An interlayer exciton above a metal gate in a magnetic field

The carriers' planes are d = 0.5 apart, and the nearer is 15 from the gate, so v = 1/√(r² + 0.25) − 1/√(r² + 930.25). In excitonic units the relative motion in the continuum plane has H = −½∇² + V, with V = −v + 0.005r² for equal masses and zero pseudomomentum in a field B = 0.2. Enclose E, the lowest level with angular momentum m = 0.

Bounds are rounded outwards (lower ones down, upper ones up), and coefficients so as to raise the parabola. Gaps and percentages come from the printed numbers.

Near 0, v ≈ 120/61, and far out v ≈ 465/r³. Since V ≥ −1/r, the Coulomb level with no nodes, n = 1/2, gives E ≥ −1²/(2·0.5²) = −2. V is concave in r², so it lies below the parabola −1.064 + 0.2326r² that touches at r = 1.2. Its frequency is ω = √0.4652, so E ≤ −1.064 + ω ≤ −0.381.

The positive function ψ = (r + 0.58)^(0.754) exp(−1.3r) has
  Hψ/ψ = V − 0.845 + 1.6302/(r + 0.58) + 0.092742/(r + 0.58)².
Interval arithmetic shows that this exceeds −0.645 everywhere, so by Barta's theorem E does too.
Some values, each from the unrounded v:
r | r·v | V | parabola | Hψ/ψ
0.03 | 0.0589 | −1.96 | −1.06 | 0.113
0.1 | 0.193 | −1.93 | −1.06 | −0.175
0.3 | 0.505 | −1.68 | −1.04 | −0.554
0.6 | 0.749 | −1.25 | −0.980 | −0.643
0.9 | 0.845 | −0.934 | −0.876 | −0.636
1 | 0.862 | −0.857 | −0.831 | −0.633
2 | 0.905 | −0.432 | −0.134 | −0.632
3 | 0.889 | −0.251 | 1.03 | −0.634
6 | 0.804 | 0.0461 | 7.31 | −0.549

Temple's E ≥ ⟨H⟩ − variance/(ρ − ⟨H⟩) needs a floor ρ under all but one level of m = 0. Counting nodes in a staircase below V gives ρ = −0.013. The trial φ = (1 + 1.3r)exp(−1.3r) has Hφ = (1.69 − 1.0985r)exp(−1.3r) + Vφ, so ⟨H⟩ ≈ 0.2817 − 0.9038 + 0.0099 = −0.6122, the first term being kinetic, with variance 0.00225. Subtracting 0.00225/0.599 gives E ≥ −0.6160.

Lehmann's and Ritz's bounds from (1 + αr)exp(−αr), with a geometric sequence of α chosen afresh in each row. The moments (uncertified) are Ritz's, and the variance is that of the mixture with the highest Temple bound. Gaps are relative to the last ⟨v⟩.
functions | first α | ratio | ⟨r⟩ | ⟨v⟩ | variance | lower | upper | gap/⟨v⟩ | seconds, given the α
1 | 1.3 | – | 1.20 | 0.904 | 0.0022 | −0.6160 | −0.6122 | 0.0041 | 0.02
2 | 1.4 | 3 | 1.12 | 0.941 | 3.6e-4 | −0.61375 | −0.61314 | 6.6e-4 | 0.02
3 | 1.4 | 2 | 1.13 | 0.937 | 2.7e-4 | −0.61356 | −0.61322 | 3.7e-4 | 0.02
5 | 0.9 | 1.5 | 1.14 | 0.931 | 6.3e-5 | −0.6134506 | −0.6134428 | 8.4e-6 | 0.03
8 | 1 | 1.3 | 1.14 | 0.931 | 5.0e-7 | −0.61344475 | −0.61344439 | 3.9e-7 | 0.04

So −0.61344475 ≤ E ≤ −0.61344439. Half of the variance comes from r < 0.47 with one function, and from r < 4.5 with 8. Relative to ⟨v⟩, the earlier lower bounds fall short of the best upper one by 149% (Coulomb) and 3.4% (Barta).

Varying d:
d | parabola | lower | upper
0.175 | −0.445 | −1.02985 | −1.02983
0.35 | −0.413 | −0.74864 | −0.74863
0.5 | −0.381 | −0.61345 | −0.61344
0.7 | −0.34 | −0.49634 | −0.49633
1.4 | −0.2361 | −0.29309 | −0.29308